Two-sided bounds on the π ionization energies of maltol

Maltol, C₆H₆O₃, has the SMILES Cc1occc(=O)c1O, whose order numbers its heavy atoms. Its heavy atoms are held planar, with these (x, y, z) in Å and their images under x → −x: C1 (0, 0.49, −2.22), C2 (0, 0.03, −0.80), O3 (0, −1.33, −0.67), C4 (0, −1.89, 0.56), C5 (0, −1.18, 1.71), C6 (0, 0.26, 1.66), O7 (0, 1.05, 2.62), C8 (0, 0.82, 0.30), O9 (0, 2.17, 0.25), H on C1 (0, 1.58, −2.26), H on C1 (0.88, 0.12, −2.76), H on O9 (0, 2.43, 1.20). The other hydrogens lie on the outer bisectors, with C–H = 1.09 Å. π means odd in x. Ĥ is the Coulomb Hamiltonian of 8 of its 12 valence π electrons (58 electrons in all are frozen) in 8 orbitals: π₃² π₄² π₅² π₆² of Hartree–Fock (RHF) in 6-31G, and the 4 virtual π combinations closest to the STO-3G space. Its rounded integrals define a finite-basis problem, not the continuum one. Energies are in eV, with totals counted from E(RHF) = −455.056 Eh. The Fock levels are π₃ −15.70 (44% on C1), π₄ −14.48 (34% on O7), π₅ −10.77 (40% on C5), π₆ −9.27 (27% on C8), π₇ 3.64 (30% on C6), π₈ 5.70, π₉ 10.43 (31% on C6) and π₁₀ 17.89 (49% on H). Percentages are uncertified weights of orbitals on atoms (all H together) and, below, of vectors in excitations i → a of the RHF determinant (only the largest are listed).

ψ is the lowest of 1764 ¹A′ states (in Cs). Bound the vertical ionization energies I₁ ≤ I₂ ≤ …, counted within each symmetry, to ²A″ states of C₆H₆O₃⁺ in the same orbitals, with trial spaces of up to n + 1 holes and n particles (1h, 2h1p, …) and sharp floors under higher levels. Bounds are rounded outwards. Widths are taken from the printed bounds; other table entries, intermediate steps and diagnostics use unrounded values.

As exceptions, the intervals for I + ε and comparisons between bounds come from the printed numbers. In the tables, the Ritz value θ₁ is an upper bound, and so is rounded up.

A converged Temple bound fixes ψ's energy at −1.7245. Counted from there, Ritz values θ_j are upper bounds on I_j. Let W be the Gram matrix of their residuals, with W₁₁ = σ₁². Let β_m be level m + 1, rounded down after an untimed diagonalization and proved by a Cholesky factorization, so that I_(m+1) ≥ β_m. If θ_m < β_m, the eigenvalues of the m×m matrix θ_j δ_jk − W_jk/√((β_m − θ_j)(β_m − θ_k)) are lower bounds on I₁ to I_m (Lehmann; Temple for m = 1).

²A″ has 2352 states, beginning with 90% π₆ hole, 86% π₅ hole, 70% π₄ hole and 42% π₃ hole, and β₁ = 10.63, β₂ = 13.27 and β₃ = 15.16. The bare π₆ hole has θ = 9.274 + 1.724, and 19% of its variance is from 2h1p terms; its largest part is 18% π₃² π₆ → π₁₀². At 3h2p, θ₁ = 9.352, θ₂ = 10.718, W₁₁ = 3.307, W₂₂ = 3.543 and |W₁₂| = 0.2122. Temple gives I₁ ≥ 9.352 − 3.307/(10.63 − 9.352) ≈ 6.76. For m = 2 the diagonal is 9.352 − 3.307/3.918 = 8.51 and 10.718 − 3.543/2.552 = 9.33, and the coupling 0.2122/√(3.918×2.552) = 0.0671, so I₁ ≥ 8.50 and I₂ ≥ 9.33.
space | size | ms | θ₁ | σ₁ | I₁ ≥ (m = 1) | I₁ ≥ (m = 2) | I₁ ≥ (m = 3) | I₂ without β₁ | I₃ without β₂
1h | 4 | 11 | 11.00 | 6.17 | – | −35.11 | – | [−5.71, 12.50] | ≤ 16.21
2h1p | 68 | 11 | 10.46 | 5.56 | −164 | −8.69 | −35.35 | [2.83, 11.82] | [4.06, 14.54]
3h2p | 412 | 20 | 9.36 | 1.82 | 6.76 | 8.50 | 8.61 | [9.33, 10.72] | [10.11, 13.51]
4h3p | 1176 | 170 | 9.31 | 1.26 | 8.10 | 8.90 | 9.02 | [10.33, 10.66] | [12.39, 13.31]
5h4p | 1940 | 670 | 9.2771 | 0.222 | 9.2405 | 9.2646 | 9.2686 | [10.619, 10.632] | [13.192, 13.277]
6h5p | 2284 | 1300 | 9.2766 | 0.111 | 9.2674 | 9.2734 | 9.2744 | [10.6283, 10.6306] | [13.2659, 13.2741]
At 5h4p, m = 3 is 4.3 times as tight as Temple.

The best bounds, including those from β, compare with Koopmans' theorem (ε is the Fock level, as rounded) as follows, for the distinct tabulated levels enclosed to within 2 eV:
state | largest part | I | width/I | Koopmans' −ε | I + ε
1 ²A″ | 90% π₆ hole | [9.2744, 9.2766] | 0.024% | 9.27 | [0.0044, 0.0066]
2 ²A″ | 86% π₅ hole | [10.63, 10.6306] | 0.0056% | 10.77 | [−0.1400, −0.1394]
3 ²A″ | 70% π₄ hole | [13.27, 13.2741] | 0.031% | 14.48 | [−1.2100, −1.2059]